Density-matrix bounds for InH₂ as its In–H bonds stretch, (5e, 6o)

The model geometry is C2v, with these bond lengths in Å: each In–H 1.77. Angle: H1–In–H2 120°. From there In–H1 and In–H2 are set to r = 1.5, 1.77, 2.1, 2.6, 3, 3.5 and 4.4 Å, the pieces moving rigidly. At each point H is the Coulomb Hamiltonian of 5 electrons in the 6 natural orbitals of a ²A₁ CASSCF/def2-TZVP (core potential on In) solution, with 9 inner orbitals (4 a₁, 1 a₂, 2 b₁, 2 b₂) kept full. This finite model is defined by its integrals in double precision, and its lower bounds say nothing about the continuum.

Orbitals at 1.77 Å (C2v labels; main atomic weights):
1 (a₁): σ(In–H); In 5s 51%, H 1s 44%
2 (b₂): σ(In–H); H 1s 61%, In 5p 38%
3 (a₁): on In; In 5p 59%, In 5s 27%
4 (a₁): σ*(In–H); H 1s 42%, In 5p 33%
5 (b₂): σ*(In–H); In 5p 55%, H 1s 38%
6 (b₁): In 5pπ

E(r) is H's lowest doublet eigenvalue, in millihartree (mEh) from −190.322 hartree. The correlation energy will mean its depth below Φ, the high-spin determinant of these orbitals with most weight in that state. How do the lower bounds hold up along this path, and what do they prove about its shape?

Energy bounds are rounded outwards (lower ones down, upper ones up). The gaps and percentages that follow come from the printed numbers.

⟨H⟩ is linear in the one- and two-electron density matrices (the moments), so its minimum under conditions that every state obeys is a lower bound, here certified in interval arithmetic. The minimizing moments are called the optimum. With annihilators a, occupations n = a†a and their total N, ⟨B†B⟩ ≥ 0 for any linear combination B of monomials aa (D), a†a† (Q) or a†a (G). For aaa (T1) or a†aa (T2), the three-electron terms cancel in ⟨B†B + BB†⟩ ≥ 0. With S_z = S = 1/2, the sum rules are ⟨X(N↑ − 3)⟩ = ⟨X(N↓ − 2)⟩ = ⟨XS₊⟩ = 0 for X = 1 or a†a.

Full CI gives the trial state Ψ (²A₁), which is numerically exact, so the gaps below are the lower bounds' own slack.
r | natural occupations | weight of Φ | correlation energy | E ≤
1.5 Å | 1.98 1.97 1.00 0.02 0.02 0.00 | 0.98 | 29.8 | 8.049
1.77 Å | 1.97 1.96 1.00 0.03 0.02 0.01 | 0.96 | 37.4 | −37.404
2.1 Å | 1.95 1.92 1.00 0.06 0.04 0.02 | 0.92 | 54.4 | −18.234
2.6 Å | 1.93 1.82 1.01 0.12 0.09 0.03 | 0.84 | 84.8 | 29.575
3 Å | 1.93 1.73 1.01 0.20 0.09 0.04 | 0.77 | 102 | 55.624
3.5 Å | 1.93 1.59 1.01 0.35 0.09 0.04 | 0.68 | 127 | 76.733
4.4 Å | 1.93 1.30 1.00 0.70 0.04 0.03 | 0.51 | 193 | 91.474
At 4.4 Å, Φ is a poor reference. It may lie well above the Hartree–Fock determinant, which would make the relative gaps there look smaller.

Lower bounds, with each gap as a share of the correlation energy:
r | DQ | DQG | DQG+T1 | DQG+T1+T2
1.5 Å | −9.11 (58%) | 6.282 (5.9%) | 7.809 (0.81%) | 8.042 (0.023%)
1.77 Å | −60.3 (61%) | −40.02 (7.0%) | −38.035 (1.7%) | −37.415 (0.029%)
2.1 Å | −49.2 (57%) | −21.54 (6.1%) | −19.349 (2.0%) | −18.252 (0.033%)
2.6 Å | −23.2 (62%) | 24.37 (6.1%) | 27.29 (2.7%) | 29.536 (0.046%)
3 Å | −21.7 (76%) | 49.45 (6.1%) | 52.74 (2.8%) | 55.574 (0.049%)
3.5 Å | −26.9 (82%) | 70.57 (4.9%) | 73.83 (2.3%) | 76.671 (0.049%)
4.4 Å | −18.3 (57%) | 88.01 (1.8%) | 90.001 (0.76%) | 91.467 (0.0036%)
mean seconds | 0.2 | 0.3 | 0.5 | 2.6

Next is the DQG optimum, uncertified. An eigenvalue is the least value of a condition's mean square over B with coefficients of norm 1 (– if above −10⁻⁵). At 4.4 Å another doublet is so close that the optimum may resemble a mixture of states.
r | DQG gap | largest difference from Ψ's occupations | T1 eigenvalue | T2 eigenvalue | gap closed by T1
1.5 Å | 1.767 | 0.0031 | −0.0030 | −0.0057 | 86%
1.77 Å | 2.616 | 0.0072 | −0.0057 | −0.012 | 76%
2.1 Å | 3.306 | 0.012 | −0.0076 | −0.016 | 66%
2.6 Å | 5.205 | 0.022 | −0.014 | −0.026 | 56%
3 Å | 6.174 | 0.025 | −0.018 | −0.034 | 53%
3.5 Å | 6.163 | 0.027 | −0.023 | −0.037 | 53%
4.4 Å | 3.464 | 0.020 | −0.015 | −0.034 | 57%

At 1.77 Å, Ψ has the leading weights |221000⟩ 0.961, |111110⟩ 0.0080, |201200⟩ 0.0058 (digits are occupations of that point's natural orbitals, in order). The DQG optimum violates T1, for example on orbitals 1, 2 [σ(In–H)], 4, 5 [σ*(In–H)] and 6 [In 5pπ]. Take B₁ = a₆↑a₅↑a₂↓ and B₂ = a₆↑a₄↑a₁↓ (braces are anticommutators).
rounded mean of | Ψ | DQG
{B₁†, B₁} = n₂↓n₅↑n₆↑ + (1−n₂↓)(1−n₅↑)(1−n₆↑) = 1 − n₂↓ − n₅↑ − n₆↑ + n₂↓n₅↑ + n₂↓n₆↑ + n₅↑n₆↑ | 0.0130 | 0.0126
{B₂†, B₂} = n₁↓n₄↑n₆↑ + (1−n₁↓)(1−n₄↑)(1−n₆↑) | 0.0053 | 0.0003
{B₁†, B₂} = [n₆↑ + (1−n₆↑)]a†₂↓a†₅↑a₄↑a₁↓ = a†₂↓a†₅↑a₄↑a₁↓ | −0.0077 | −0.0055
In the last column the cross term's size exceeds the Cauchy–Schwarz limit √(0.0126×0.0003) = 0.0019. For B = B₁ + 2B₂, ⟨B†B + BB†⟩ = 0.0126 + 4×0.0003 − 4×0.0055 = −0.0082, against 0.0034 in Ψ. Alone, this 2×2 block gives E ≥ −40.00, closing 0.8% of the gap.

That optimum also violates T2, for example on orbitals 2 [σ(In–H)] and 6 [In 5pπ]. For B = a†₆↑a₆↓a₂↓, {B†, B} = n₂↓(1−n₆↑)n₆↓ + (1−n₂↓)n₆↑(1−n₆↓) = n₆↑ − n₂↓n₆↑ + n₂↓n₆↓ − n₆↑n₆↓ has the rounded mean 0.000 in Ψ, but −0.002 in that optimum. Alone, this inequality gives E ≥ −40.00, closing 0.8% of the gap.

At 3 Å, where the DQG gap is largest in mEh, Ψ has the leading weights |221000⟩ 0.770, |211100⟩ 0.098, |202010⟩ 0.034. The DQG optimum violates T1, for example on orbitals 1 [In 5s], 5 [In 5p] and 6 [In 5pπ]. For B = a₆↑a₅↑a₁↓, {B†, B} = n₁↓n₅↑n₆↑ + (1−n₁↓)(1−n₅↑)(1−n₆↑) = 1 − n₁↓ − n₅↑ − n₆↑ + n₁↓n₅↑ + n₁↓n₆↑ + n₅↑n₆↑ has the mean 0.005 in Ψ, but −0.009 in that optimum. Alone, this inequality gives E ≥ 49.58, closing 2.1% of the gap.

That optimum also violates T2, for example on orbitals 1 [In 5s] and 3 [nonbonding]. For B = a†₁↑a₃↓a₁↓, {B†, B} = (1−n₁↑)n₁↓n₃↓ + n₁↑(1−n₁↓)(1−n₃↓) = n₁↑ − n₁↑n₁↓ − n₁↑n₃↓ + n₁↓n₃↓ has the mean 0.005 in Ψ, but −0.006 in that optimum. Alone, this inequality gives E ≥ 49.49, closing 0.6% of the gap.

At 4.4 Å, Ψ has the leading weights |221000⟩ 0.512, |201200⟩ 0.226, |211100⟩ 0.226. The DQG optimum violates T2, for example on orbitals 1 [In 5s], 2 [σ(In–H)] and 4 [σ*(In–H)]. Take B₁ = n₁↑a₄↑, B₂ = n₁↓a₄↑ and B₃ = a†₁↓a₂↓a₁↑.
rounded mean of | Ψ | DQG
{B₁†, B₁} = n₁↑n₄↑ + n₁↑(1−n₄↑) = n₁↑ | 0.965 | 0.955
{B₂†, B₂} = n₁↓n₄↑ + n₁↓(1−n₄↑) | 0.965 | 0.954
{B₃†, B₃} = n₁↑(1−n₁↓)n₂↓ + (1−n₁↑)n₁↓(1−n₂↓) | 0.000 | −0.005
{B₁†, B₂} = n₁↑n₁↓n₄↑ + n₁↑n₁↓(1−n₄↑) = n₁↑n₁↓ | 0.965 | 0.954
{B₁†, B₃} = −a†₁↓a₂↓a₁↑a†₁↑a†₄↑a₁↑ = a†₁↓a†₄↑a₂↓a₁↑ | 0.000 | 0.012
{B₂†, B₃} = −a†₁↓a†₄↑a₁↓a†₁↓a₂↓a₁↑ = −a†₁↓a†₄↑a₂↓a₁↑ | 0.000 | −0.012
The last column's −0.005 for B₃ is already impossible, and the cross terms make it worse. For B = B₁ − B₂ − B₃, ⟨B†B + BB†⟩ = 0.955 + 0.954 − 0.005 − 2×0.954 − 2×0.012 − 2×0.012 = −0.052, against 0.000 in Ψ. Alone, this 3×3 block, the better of two tried, gives E ≥ 88.83, closing 24% of the gap.

One point's lower bound and another's upper bound enclose E(4.4 Å) − E(1.77 Å), which the trial energies put at 128.878.
conditions | at least | at most | width over that
DQG | 88.01 − (−37.404) = 125.414 | 91.474 − (−40.02) = 131.494 | 4.7%
DQG+T1 | 90.001 − (−37.404) = 127.405 | 91.474 − (−38.035) = 129.509 | 1.6%
DQG+T1+T2 | 91.467 − (−37.404) = 128.871 | 91.474 − (−37.415) = 128.889 | 0.014%
DQG proves that 1.77 Å is the lowest of these points in this orbital space, whereas DQ cannot rule out 2.1 Å.